Which operators carry a lower bound: one C=C bond and one C–S σ bond of ethenethiol with its H4–C1–C2–S dihedral at 30°

Ethenethiol (C₂H₄S, SMILES C=CS, with its heavy atoms numbered from the left), turned about its C1–C2 bond so that the dihedral H4–C1–C2–S is 30° (from 0°). Bond lengths in Å: C1–C2 1.32; C2–S 1.75. We keep 6 electrons in 6 delocalized RHF/def2-SVP orbitals, named by their main parts, and freeze the other 26. Filled in the mean field: 1 = σ(C1–C2) + σ(C2–S), 2 = σ(C1–C2) − σ(C2–S), 3 = π(C1–C2). Empty: 4 = π*(C1–C2), 5 = σ*(C2–S), 6 = σ*(C1–C2).

Let a_p and b_p remove an up and a down electron from orbital p, and E_pq = a_p†a_q + b_p†b_q. Then H = Σ h_pq E_pq + ½ Σ (pq|rs) (E_pq E_rs − δ_qr E_ps) is defined by these rounded integrals, with h_pq = h_qp and (pq|rs) = (qp|rs) = (rs|pq). Any others are set to zero. That can drop small repulsion integrals, apart from their mean field, which we add to h. With that and the rounding, this H is only a model of the active space. Energies are in millihartree.
h11 = −3392, h22 = −2869, h33 = −2497, h44 = −2279, h55 = −2027, h66 = −2057, h12 = −161, h13 = 24, h14 = 41, h15 = −207, h16 = 132, h23 = 2, h24 = −53, h25 = 366, h26 = 61, h34 = 196, h35 = 21, h45 = −35, h56 = 57
(11|11) = 652, (11|22) = 498, (11|33) = 485, (11|44) = 486, (11|55) = 448, (11|66) = 619, (22|22) = 545, (22|33) = 383, (22|44) = 410, (22|55) = 497, (22|66) = 462, (33|33) = 450, (33|44) = 451, (33|55) = 349, (33|66) = 498, (44|44) = 482, (44|55) = 386, (44|66) = 514, (55|55) = 510, (55|66) = 413, (66|66) = 668
(12|12) = 119, (13|13) = 64, (14|14) = 30, (15|15) = 47, (16|16) = 102, (23|23) = 19, (24|24) = 17, (25|25) = 98, (26|26) = 54, (34|34) = 127, (35|35) = 17, (36|36) = 27, (45|45) = 29, (46|46) = 38, (56|56) = 26
(11|12) = 85, (11|13) = −10, (11|14) = −11, (11|15) = 54, (11|16) = −33, (11|24) = 14, (11|25) = −95, (11|34) = −35, (11|45) = 13, (11|56) = −30, (22|12) = −43, (22|15) = 34, (22|16) = −40, (22|23) = −10, (22|25) = −42, (22|26) = −35, (22|34) = −70, (22|35) = −14, (22|45) = −16, (22|56) = 13, (33|12) = 67, (33|14) = −8, (33|15) = 31, (33|23) = 8, (33|24) = 16, (33|25) = −75, (33|35) = 8, (33|45) = 24, (33|56) = −16, (44|12) = 48, (44|14) = −13, (44|15) = 39, (44|16) = −11, (44|24) = 20, (44|25) = −82, (44|34) = −19, (44|35) = 9, (44|45) = 15, (44|56) = −9, (55|12) = −63, (55|15) = 50, (55|16) = −63, (55|23) = −11, (55|25) = −38, (55|26) = −41, (55|34) = −86, (55|35) = −22, (55|45) = −16, (55|46) = −8, (55|56) = 10, (66|12) = 119, (66|14) = −8, (66|15) = 37, (66|23) = 9, (66|24) = 23, (66|25) = −113, (66|35) = 8, (66|45) = 26, (66|56) = −18
(12|15) = −16, (12|16) = 26, (12|23) = 14, (12|24) = 14, (12|25) = −32, (12|26) = 19, (12|34) = 41, (12|35) = 12, (12|45) = 23, (12|56) = −11, (13|14) = −15, (13|23) = 15, (13|24) = 13, (13|35) = 9, (13|45) = −23, (13|46) = 41, (13|56) = 11, (14|25) = 8, (14|35) = −14, (14|36) = 23, (14|45) = 13, (15|16) = −32, (15|25) = −45, (15|26) = −13, (15|34) = −34, (15|56) = −10, (16|25) = 19, (16|26) = 58, (16|34) = 83, (16|35) = 17, (16|45) = 12, (16|56) = −10, (23|34) = 8, (23|45) = 9, (23|46) = 16, (24|25) = −16, (24|35) = 9, (24|36) = 8, (25|26) = 23, (25|34) = 29, (25|45) = −13, (26|34) = 59, (26|35) = 11, (26|45) = 8, (26|56) = −25, (34|35) = 22, (34|45) = 21, (34|56) = −19, (45|46) = −9

E₀ is the lowest energy of this finite-basis H for 6 electrons with total spin 0. ⟨H⟩ is linear in the moments γ_pq = ⟨E_pq⟩ and Γ(pq|rs) = ⟨E_pq E_rs⟩ − δ_qr γ_ps, the spin-free one- and two-electron reduced density matrices (RDMs). As H is real, we can take the state to be real, with γ_pq = γ_qp and Γ(pq|rs) = Γ(rs|pq) = Γ(qp|sr). Minimizing ⟨H⟩ over all values of the moments that meet a chosen set of necessary conditions is a semidefinite program, and gives a lower bound (the variational 2-RDM method, or bootstrap).

Our operators are the excitations E_pq, the triplet excitations M_pq = √6 b_p†a_q, the singlet pairs S_pq = b_q a_p + b_p a_q, the triplet pairs T_pq = √6 a_q a_p, the hole pairs S† and T†, and c_p = √2 a_p and c†. The square roots only clear fractions. Averaging a state over all directions of its spin leaves γ and Γ unchanged, so we always do so, for trial states too. Then γ and Γ determine the averages of our operators' products. Normal ordering gives
⟨E_pq†E_rs⟩ = δ_pr γ_qs + Γ(qp|rs)
⟨M_pq†M_rs⟩ = 3δ_pr γ_qs − Γ(qp|rs) − 2Γ(qs|rp)
⟨S_pq†S_rs⟩ = Γ(pr|qs) + Γ(ps|qr)
⟨T_pq†T_rs⟩ = Γ(pr|qs) − Γ(ps|qr)
For holes, add 2δ_pq w_rs + 2δ_rs w_pq − δ_ps w_rq − δ_rq w_ps to each Γ(pq|rs), where w = δ − γ.

The N-representability conditions that we impose are:
- Sum rules, two for the number of electrons and one for the total spin: Σ γ_pp = 6, Σ_r Γ(pq|rr) = 5γ_pq and Σ_r Γ(pr|rq) = −γ_pq.
- Box bounds: 0 ≤ γ_pp ≤ 2, 0 ≤ Γ(pp|qq) ≤ 4, and any other γ is within ±1 and Γ within ±2.
- ⟨A†A⟩ ≥ 0 for each single operator A above.
- The square O†O has ⟨O†O⟩ ≥ 0 for every real combination O of the operators in a chosen basis, so that their moment matrix ⟨A†B⟩ is positive semidefinite. It has a block for each type of operator, and the constant 1 counts as type E. Complete blocks give the P (S, T), Q (S†, T†) and G (E, M) conditions.

This H is small enough to diagonalize, so we do that first. To make a trial state, we take the main kets of the exact lowest state, and optimize and round their amplitudes. This trial state, which we don't normalize, gives an upper bound. In its kets, pq creates the singlet pair a_p†b_q† + a_q†b_p†, and pp creates a_p†b_p†.
ψ = 200|11 22 33⟩ − 34|11 22 44⟩ − 13|11 33 55⟩ − 7|22 33 66⟩ − 5|11 22 45⟩ − 5|12 33 55⟩ − 4|11 26 34⟩ − 4|11 33 66⟩ + 4|12 33 66⟩ − 4|13 22 45⟩ + 4|13 22 46⟩ − 4|16 22 34⟩ − 4|22 33 55⟩ − 3|11 22 66⟩ + 3|11 23 45⟩ + 3|11 33 45⟩ + 3|11 44 55⟩ − 3|22 33 44⟩ + 3|22 33 56⟩ − 2|11 22 55⟩ + 2|11 23 46⟩ − 2|11 33 44⟩ − 2|11 33 56⟩ + 2|22 44 66⟩ − |11 26 35⟩ + |12 44 55⟩ − |12 44 66⟩ − |14 25 33⟩ − |16 22 35⟩ − |16 25 33⟩
Its energy is U ≈ −10870.685, and its correlation energy, counted from its first ket, is 62. The orbitals hold 1.99, 1.98, 1.93, 0.07, 0.02 and 0.01 electrons. By the gap we mean U minus the lower bound, and by a gain or loss a rise or fall of the lower bound. We also use E₀ to judge our progress and decide when to stop.

We start with all 157 operators in the basis. The bound is then −10876.56, and the gap is 5.87. Adding the T1 and T2 conditions as well, ⟨O†O + OO†⟩ ≥ 0 for every cubic O, would leave 1.528. The question is which of our operators the bound needs, if we let the gap grow to a limit of about 29. Choices are made before rounding, and ties or very near ties are broken arbitrarily. Gains, losses and computed bounds follow from the rounded gaps, so a very small gain or loss shows as zero. Moments, matrix entries, weights and other diagnostics are each rounded from unrounded values, so they can disagree in the last digits, or show as zero when small. Numbers are computed in floating point unless they are called proved. Proved bounds are rounded outwards, and the windows between them come from the printed numbers, as do percentages. By the minimizer we mean the optimal moments, taken near their analytic centre if they aren't unique.

Leaving aside the smallest blocks:
block | operators | gap without it | gap with no other block
E | 37 | 161.0 | 66.3
M | 36 | 10.99 | 496
S | 21 | 7.88 | 5971
S† | 21 | 8.32 | 5395
T | 15 | 6.09 | 14258
T† | 15 | 5.91 | 14249

The dual solution is a certificate: it writes ⟨H⟩ as the bound plus nonnegative terms, such as weighted squares. A term's slack is its value in ψ, so the slacks add up to the gap and show where the bound, or ψ, falls short. In a tight certificate, an operator's square can therefore have a large weight only if the operator nearly annihilates ψ. A certificate's split into squares isn't unique, so squares that we quote in different places can come from different splits.

These are some of the certificate's main squares:
weight | operator | slack
380 | E16 + 0.57 E26 + 0.28 E34 − 0.23 E15 + … | 0.7
239 | E25 − 0.46 E15 + 0.18 E55 − 0.39 + … | 0.4
164 | E12 − 0.95 E55 − 0.71 E22 + 1.72 + … | 0.5
134 | E34 + 0.24 E35 + 0.2 E21 + 0.18 E43 + … | 0.4
121 | E46 + 0.48 E31 − 0.28 E45 + 0.25 E56 + … | 0.3
75 | M66 + 0.73 M11 + 0.61 M44 + 0.59 M33 + … | 0.6
60 | M25 − 0.54 M15 + 0.16 M26 + 0.14 M16 + … | 0.2
52 | M16 + 0.59 M26 + 0.5 M34 − 0.3 M15 + … | 0.1
45 | E44 + 0.98 E33 + 0.33 E56 − 2.31 + … | 0.2
Since E16 puts an electron into the nearly full σ(C1–C2) + σ(C2–S), it nearly annihilates ψ, and its square averages to only 0.011 there.
Since E25 puts an electron into the nearly full σ(C1–C2) − σ(C2–S), it nearly annihilates ψ, and its square averages to only 0.011 there.
To see why E34 and E43 go together, note that E34|11 22 44⟩ = E43|11 22 33⟩. These kets have amplitudes −34 and 200 in ψ, so they cancel in E34 + 0.17 E43. Its square averages to 0.015 in ψ, against 0.070 for E34 alone.

We first remove the whole of blocks T†, c and c†, which leaves a gap of 5.91. We then try removing each operator in turn, and drop E11, M31, M55, S14, S24, S35, S36, S56, S24†, S26†, S35†, S36†, S56†, T12, T13, T14, T23, T24, T45, T46 and T56, which add little. That leaves a gap of 6.05. From here we remove one operator at a time. Removing an operator is like adding an infinite ε to its diagonal entry in the moment matrix. As ε grows, the bound falls at the rate Z, the operator's diagonal entry in the certificate's Gram matrix. But Z shrinks as other operators take over, at first over the range r = −Z/(dZ/dε). So Zr is a rough guide to the loss. It is usually too low, and far too low if the others can't take over fully. One extra solve gives Z and r for every operator, from the interior-point solver's Hessian on the central path at a barrier weight of gap/200. The first time, we try every removal by solving again. After that we try the four with the least Zr, five at random, and those that lost least when last tried. We take the one that loses least, and the tables show it with a random sample of the others that we tried.

Next we remove these, with the gap after each: T36 → 6.06; S16 → 6.08; M46 → 6.10; S25 → 6.12; S23 → 6.15; S34 → 6.18; M32 → 6.22; S12 → 6.24; S15 → 6.29; S45 → 6.33; S13 → 6.37; S46 → 6.39; S26 → 6.42; M65 → 6.46; M63 → 6.53; M41 → 6.60.

With 93 operators left, the gap is 6.60. We try 10 removals, and show 7.
operator | Z | r | Zr | loss
E31 | 26 | 0.035 | 0.91 | 1.16
M14 | 4.9 | 0.017 | 0.083 | 0.11
M23 | 3.2 | 0.032 | 0.10 | 0.08
M35 | 4.2 | 0.030 | 0.13 | 0.24
S14† | 10 | 0.0079 | 0.079 | 0.07
S33† | 17 | 0.019 | 0.32 | 1.83
T35 | 2.3 | 0.040 | 0.092 | 0.11
We remove S14†, which puts a singlet pair into σ(C1–C2) + σ(C2–S) and π*(C1–C2).
The new minimizer has γ55 = 0.021 (0.017 in ψ) and γ44 = 0.073 (0.068 in ψ). For A = S25†, B = S14†, C = S15† and D = S16†,
⟨A†A⟩ = 2 − γ22 − γ55 + Γ(22|55) + Γ(25|52) = 0.0045
⟨A†B⟩ = Γ(12|45) + Γ(15|42) = −0.0033, ⟨B†B⟩ = 2 − γ11 − γ44 + Γ(11|44) + Γ(14|41) = 0.0033
⟨A†C⟩ = −γ12 + Γ(12|55) + Γ(15|52) = 0.0032, ⟨B†C⟩ = −γ45 + Γ(11|45) + Γ(14|51) = 0.0002, ⟨C†C⟩ = 2 − γ11 − γ55 + Γ(11|55) + Γ(15|51) = 0.0077
⟨A†D⟩ = Γ(12|65) + Γ(15|62) = −0.0037, ⟨B†D⟩ = −γ46 + Γ(11|46) + Γ(14|61) = −0.0011, ⟨C†D⟩ = −γ56 + Γ(11|56) + Γ(15|61) = 0.0018, ⟨D†D⟩ = 2 − γ11 − γ66 + Γ(11|66) + Γ(16|61) = 0.012
So O = A + 0.8B − 0.5C + 0.4D has ⟨O†O⟩ = −0.0026, against 0.0073 in ψ.

With 92 operators left, the gap is 6.67. We try 13 removals, and show 7.
operator | Z | r | Zr | loss
E14 | 97 | 0.022 | 2.1 | 1.90
E32 | 9.1 | 0.041 | 0.37 | 0.56
M14 | 4.6 | 0.019 | 0.087 | 0.10
M15 | 23 | 0.022 | 0.51 | 1.46
M23 | 3.5 | 0.032 | 0.11 | 0.11
M36 | 5.4 | 0.022 | 0.12 | 0.13
S55† | 0.52 | 0.71 | 0.37 | 1.18
We remove M14, which moves an electron from π*(C1–C2) to σ(C1–C2) + σ(C2–S) and flips its spin.

With 91 operators left, the gap is 6.77. We try 10 removals, and show 9.
operator | Z | r | Zr | loss
E52 | 2.9 | 1.3 | 3.8 | 7.99
M13 | 4.3 | 0.018 | 0.077 | 0.11
M22 | 13 | 0.0072 | 0.094 | 0.16
M23 | 3.9 | 0.034 | 0.13 | 0.15
M34 | 14 | 0.035 | 0.49 | 1.69
M53 | 0.023 | 3.5 | 0.081 | 0.09
M64 | 1.0 | 0.13 | 0.13 | 0.19
S44 | 13 | 0.027 | 0.35 | 1.34
T35 | 2.3 | 0.040 | 0.092 | 0.12
We remove M53, which moves an electron from π(C1–C2) to σ*(C2–S) and flips its spin.

Next we remove these, with the gap after each: M13 → 6.96; M36 → 7.06.

With 88 operators left, the gap is 7.06. We try 10 removals, and show 8.
operator | Z | r | Zr | loss
E12 | 138 | 0.017 | 2.3 | 2.26
E35 | 31 | 0.013 | 0.40 | 2.88
M24 | 3.3 | 0.026 | 0.086 | 0.13
M35 | 3.9 | 0.027 | 0.11 | 0.27
M61 | 0.30 | 3.5 | 1.1 | 1.82
M64 | 0.70 | 0.15 | 0.11 | 0.13
S66 | 33 | 0.020 | 0.66 | 1.65
T35 | 2.6 | 0.041 | 0.11 | 0.13
We remove M64, which moves an electron from π*(C1–C2) to σ*(C1–C2) and flips its spin.

Next we remove these, with the gap after each: M24 → 7.28; M22 → 7.36; T35 → 7.46; M23 → 7.56; M54 → 7.69; M35 → 7.85; S15† → 8.01.

With 80 operators left, the gap is 8.01. We try 10 removals, and show 7.
operator | Z | r | Zr | loss
E23 | 53 | 0.017 | 0.90 | 2.37
E26 | 196 | 0.058 | 11 | 56.2
E55 | 158 | 0.032 | 5.1 | 46.9
M42 | 0.041 | 3.4 | 0.14 | 0.18
M44 | 11 | 0.039 | 0.43 | 0.77
S16† | 9.4 | 0.010 | 0.094 | 0.09
S25† | 19 | 0.0068 | 0.13 | 0.11
We remove S16†, which puts a singlet pair into σ(C1–C2) + σ(C2–S) and σ*(C1–C2).
The new minimizer has Γ(15|62) = −0.0068 (−0.0033 in ψ; coefficient −26 in ⟨H⟩, counting every term with this moment) and γ55 = 0.022 (0.017 in ψ). For A = S25†, B = S16† and C = S34†,
⟨A†A⟩ = 2 − γ22 − γ55 + Γ(22|55) + Γ(25|52) = 0.0043
⟨A†B⟩ = Γ(12|65) + Γ(15|62) = −0.0066, ⟨B†B⟩ = 2 − γ11 − γ66 + Γ(11|66) + Γ(16|61) = 0.013
⟨A†C⟩ = Γ(23|54) + Γ(24|53) = −0.0031, ⟨B†C⟩ = Γ(13|64) + Γ(14|63) = −0.0074, ⟨C†C⟩ = 2 − γ33 − γ44 + Γ(33|44) + Γ(34|43) = 0.012
So O = A + 0.7B + 0.6C has ⟨O†O⟩ = −0.0042, against 0.013 in ψ.

Next we remove these, with the gap after each: S25† → 8.14; S34† → 8.22; M42 → 8.37.

With 76 operators left, the gap is 8.37. We try 12 removals, and show 7.
operator | Z | r | Zr | loss
E23 | 58 | 0.020 | 1.2 | 3.41
E34 | 162 | 0.13 | 21 | 101.8
E51 | 1.3 | 1.7 | 2.2 | 4.14
E63 | 0.15 | 1.4 | 0.21 | 0.29
M45 | 5.0 | 0.055 | 0.28 | 0.32
S55 | 7.1 | 0.023 | 0.16 | 0.60
T25 | 12 | 0.021 | 0.25 | 0.57
We remove E63, which moves an electron from π(C1–C2) to σ*(C1–C2).
The new minimizer has Γ(36|36) = −0.09 (−0.03 in ψ; coefficient 27 in ⟨H⟩) and Γ(24|36) = 0.051 (0.019 in ψ; coefficient 16 in ⟨H⟩). For A = E36, B = E54, C = E63 and D = E42,
⟨A†A⟩ = γ66 + Γ(36|63) = 0.0046
⟨A†B⟩ = Γ(36|45) = 0.0088, ⟨B†B⟩ = γ44 + Γ(45|54) = 0.07
⟨A†C⟩ = Γ(36|36) = −0.085, ⟨B†C⟩ = Γ(36|54) = 0.00, ⟨C†C⟩ = γ33 + Γ(36|63) = 1.91
⟨A†D⟩ = Γ(24|36) = 0.051, ⟨B†D⟩ = Γ(24|54) = 0.00, ⟨C†D⟩ = Γ(24|63) = 0.00, ⟨D†D⟩ = γ22 + Γ(24|42) = 1.91
So O = A − 0.1B + 0.04C − 0.03D has ⟨O†O⟩ = −0.0015, against 0.0031 in ψ.

Next we remove M45, which leaves a gap of 9.00.

With 74 operators left, the gap is 9.00. We try 14 removals, and show 9.
operator | Z | r | Zr | loss
E34 | 158 | 0.10 | 16 | 127.0
M21 | 8.0 | 0.044 | 0.35 | 0.53
M44 | 9.3 | 0.039 | 0.36 | 0.71
M56 | 4.0 | 0.048 | 0.19 | 0.30
S23† | 16 | 0.023 | 0.37 | 0.46
S46† | 0.47 | 0.79 | 0.37 | 0.58
T15 | 6.5 | 0.047 | 0.31 | 0.52
T25 | 14 | 0.018 | 0.25 | 0.61
T26 | 35 | 0.032 | 1.1 | 1.47
We remove M56, which moves an electron from σ*(C1–C2) to σ*(C2–S) and flips its spin.
The new minimizer has Γ(56|66) = −0.006 (0.000 in ψ; coefficient −36 in ⟨H⟩) and Γ(33|56) = 0.016 (−0.001 in ψ; coefficient −32 in ⟨H⟩). For A = M66, B = M56, C = M33 and D = M44,
⟨A†A⟩ = 3γ66 − 3Γ(66|66) = 0.024
⟨A†B⟩ = −3Γ(56|66) = 0.019, ⟨B†B⟩ = 3γ66 − 2Γ(55|66) − Γ(56|65) = 0.034
⟨A†C⟩ = −Γ(33|66) − 2Γ(36|63) = 0.008, ⟨B†C⟩ = −Γ(33|56) − 2Γ(35|63) = −0.021, ⟨C†C⟩ = 3γ33 − 3Γ(33|33) = 0.024
⟨A†D⟩ = −Γ(44|66) − 2Γ(46|64) = −0.020, ⟨B†D⟩ = −Γ(44|56) − 2Γ(45|64) = 0.017, ⟨C†D⟩ = −Γ(33|44) − 2Γ(34|43) = −0.011, ⟨D†D⟩ = 3γ44 − 3Γ(44|44) = 0.035
So O = A − 0.9B − 0.6C + 0.6D has ⟨O†O⟩ = −0.028, against 0.060 in ψ.

Next we remove these, with the gap after each: M11 → 9.75; M33 → 9.85.

With 71 operators left, the gap is 9.85. We try 9 removals, and show 6.
operator | Z | r | Zr | loss
E16 | 337 | 0.10 | 34 | 108.7
E66 | 39 | 0.025 | 1.0 | 124.9
M21 | 6.9 | 0.039 | 0.27 | 0.33
M44 | 3.6 | 0.044 | 0.16 | 0.19
M52 | 0.39 | 1.8 | 0.70 | 1.27
S23† | 17 | 0.018 | 0.31 | 0.33
We remove M44, which flips the spin in π*(C1–C2).
The new minimizer has Γ(66|66) = 0.010 (0.005 in ψ) and Γ(44|66) = 0.018 (0.008 in ψ). For A = M66, B = M12, C = M21 and D = M44,
⟨A†A⟩ = 3γ66 − 3Γ(66|66) = 0.0227
⟨A†B⟩ = −Γ(12|66) − 2Γ(16|62) = −0.0137, ⟨B†B⟩ = 3γ22 − 2Γ(11|22) − Γ(12|21) = 0.027
⟨A†C⟩ = −Γ(12|66) − 2Γ(16|62) = −0.0137, ⟨B†C⟩ = −3Γ(12|12) = −0.015, ⟨C†C⟩ = 3γ11 − 2Γ(11|22) − Γ(12|21) = 0.039
⟨A†D⟩ = −Γ(44|66) − 2Γ(46|64) = −0.0274, ⟨B†D⟩ = −Γ(12|44) − 2Γ(14|42) = 0.002, ⟨C†D⟩ = −Γ(12|44) − 2Γ(14|42) = 0.002, ⟨D†D⟩ = 3γ44 − 3Γ(44|44) = 0.049
So O = A + 0.6B + 0.5C + 0.5D has ⟨O†O⟩ = −0.010, against 0.021 in ψ.

Next we remove these, with the gap after each: M21 → 10.31; M12 → 10.41; M66 → 10.43; S22 → 10.84; S55 → 11.16; S11 → 11.45.

With 64 operators left, the gap is 11.45. We try 10 removals, and show 6.
operator | Z | r | Zr | loss
1 | 1049 | 0.0014 | 1.5 | 34.2
E21 | 38 | 0.018 | 0.68 | 17.05
E46 | 81 | 0.024 | 1.9 | 1.28
M62 | 0.13 | 4.1 | 0.53 | 0.88
S23† | 17 | 0.025 | 0.43 | 0.39
S45† | 0.60 | 1.4 | 0.84 | 0.93
We remove S23†, which puts a singlet pair into σ(C1–C2) − σ(C2–S) and π(C1–C2).
The new minimizer has Γ(12|33) = −0.021 (0.002 in ψ; coefficient 134 in ⟨H⟩) and Γ(22|33) = 3.810 (3.834 in ψ). For A = S23†, B = S13† and C = S46†,
⟨A†A⟩ = 2 − γ22 − γ33 + Γ(22|33) + Γ(23|32) = 0
⟨A†B⟩ = −γ12 + Γ(12|33) + Γ(13|32) = −0.020, ⟨B†B⟩ = 2 − γ11 − γ33 + Γ(11|33) + Γ(13|31) = 0.024
⟨A†C⟩ = Γ(24|36) + Γ(26|34) = −0.06, ⟨B†C⟩ = Γ(14|36) + Γ(16|34) = −0.18, ⟨C†C⟩ = 2 − γ44 − γ66 + Γ(44|66) + Γ(46|64) = 1.91
So O = A + 0.8B + 0.1C has ⟨O†O⟩ = −0.038, against 0.0010 in ψ.

Next we remove these, with the gap after each: S46† → 12.11; S12† → 12.44; S13† → 12.82; E32 → 13.40.

With 59 operators left, the gap is 13.40. We try 10 removals, and show 6.
operator | Z | r | Zr | loss
E42 | 0.38 | 1.4 | 0.53 | 0.96
E65 | 25 | 0.022 | 0.55 | 50.7
M15 | 22 | 0.086 | 1.9 | 4.69
M25 | 30 | 0.067 | 2.0 | 4.74
S45† | 0.47 | 1.5 | 0.71 | 0.99
T15 | 7.2 | 0.055 | 0.40 | 0.81
We remove T15, which takes a triplet pair from σ(C1–C2) + σ(C2–S) and σ*(C2–S).
The new minimizer has Γ(12|55) = 0.016 (0.010 in ψ; coefficient −126 in ⟨H⟩) and Γ(15|52) = −0.010 (−0.005 in ψ; coefficient −90 in ⟨H⟩). For A = T25, B = T15 and C = T34,
⟨A†A⟩ = Γ(22|55) − Γ(25|52) = 0.009
⟨A†B⟩ = Γ(12|55) − Γ(15|52) = 0.026, ⟨B†B⟩ = Γ(11|55) − Γ(15|51) = 0.040
⟨A†C⟩ = Γ(23|54) − Γ(24|53) = −0.001, ⟨B†C⟩ = Γ(13|54) − Γ(14|53) = 0.013, ⟨C†C⟩ = Γ(33|44) − Γ(34|43) = 0.004
So O = A − 0.7B + 0.7C has ⟨O†O⟩ = −0.020, against 0.017 in ψ.

Next we remove these, with the gap after each: T25 → 14.50; S45† → 15.37.

With 56 operators left, the gap is 15.37. We try 14 removals, and show 6.
operator | Z | r | Zr | loss
E23 | 92 | 0.064 | 5.9 | 342
E42 | 0.80 | 2.5 | 2.0 | 3.70
M62 | 0.19 | 4.4 | 0.84 | 1.29
S33 | 0.76 | 1.8 | 1.4 | 1.76
S44 | 7.9 | 0.067 | 0.53 | 1.25
T34 | 22 | 0.040 | 0.88 | 1.41
We remove S44, which takes a singlet pair from π*(C1–C2).
The new minimizer has Γ(36|36) = −0.19 (−0.03 in ψ; coefficient 27 in ⟨H⟩), Γ(46|46) = −0.009 (0.006 in ψ; coefficient 38 in ⟨H⟩), Γ(33|33) = 1.92, Γ(34|34) = −0.32, Γ(44|44) = 0.07 and Γ(66|66) = 0.019. For O = S66 + 0.8 S44 + 0.2 S33,
⟨O†O⟩ = 2Γ(66|66) + 1.28Γ(44|44) + 0.08Γ(33|33) + 3.2Γ(46|46) + 0.8Γ(36|36) + 0.64Γ(34|34) = 0.038 + 0.090 + 0.154 − 0.029 − 0.152 − 0.205 = −0.104, against 0.024 in ψ.

Next we remove these, with the gap after each: T34 → 16.98; S66 → 17.54; S33 → 17.54; T26 → 18.62; T16 → 18.62; M62 → 20.29; M51 → 22.18; E41 → 24.80; S55† → 27.90.

Every removal that we try now would take the gap past our limit, so we stop. A check of all the removals shows that the cheapest, of M61, would raise it to 32.7. We end with these 46 operators, for which the bound is −10898.59 and the gap is 27.90:
Block E: all but E11, E32, E41 and E63
Block M: M15, M16, M25, M26, M34, M43, M52, M61
Block S†: S11†, S22†, S33†, S44†, S66†

Losses don't add. Two operators that can stand in for each other lose more together than the sum, and two that need each other lose less. We try a random 40 of the 769 pairs that share an orbital or a block. These are the three that lose most relative to the sum, the two that lose least, and three more at random:
A | B | without A | without B | without both
1 | E31 | 199.8 | 122.3 | 354
E12 | S22† | 80.7 | 39.9 | 360
E16 | M15 | 131.5 | 7.4 | 142.8
E43 | E61 | 97.3 | 11.3 | 344
E56 | E62 | 66.9 | 19.1 | 91.7
M25 | M52 | 9.5 | 6.8 | 11.0
M26 | M61 | 8.3 | 4.8 | 11.0
M34 | M43 | 5.3 | 29.6 | 98.6

The sum-of-squares certificate for the conditions that we chose, rounded to rational numbers and verified in exact arithmetic, proves E₀ ≥ −10898.59. These are some of its main squares:
weight | operator | slack
363 | E16 + 0.29 E34 + 0.27 E26 − 0.2 E15 + … | 2.2
258 | E25 − 0.23 E15 + 0.21 E55 − 0.47 + … | 2.6
209 | E26 + 0.2 E34 − 0.17 E22 + 0.45 + … | 1.5
189 | E12 − 0.72 E55 − 0.48 E22 + 1.18 + … | 0.9
60 | M16 + 0.7 M26 − 0.5 M15 + 0.44 M34 + … | 1.8
42 | S33† + 0.61 S11† + 0.2 S44† + 0.16 S66† + … | 2.9
Note that S33†|11 22 44⟩ = S44†|11 22 33⟩. These kets have amplitudes −34 and 200 in ψ, so they cancel in S33† + 0.17 S44†. Its square averages to 0.0064 in ψ, against 0.12 for S33† alone.

With the trial state, we have proved −10898.59 ≤ E₀ ≤ −10870.68, a window of 27.91, or 45% of ψ's correlation energy. Our earlier diagonalization gave E₀ ≈ −10872.11, so the lower bound is off by 26.48 and the upper by 1.43.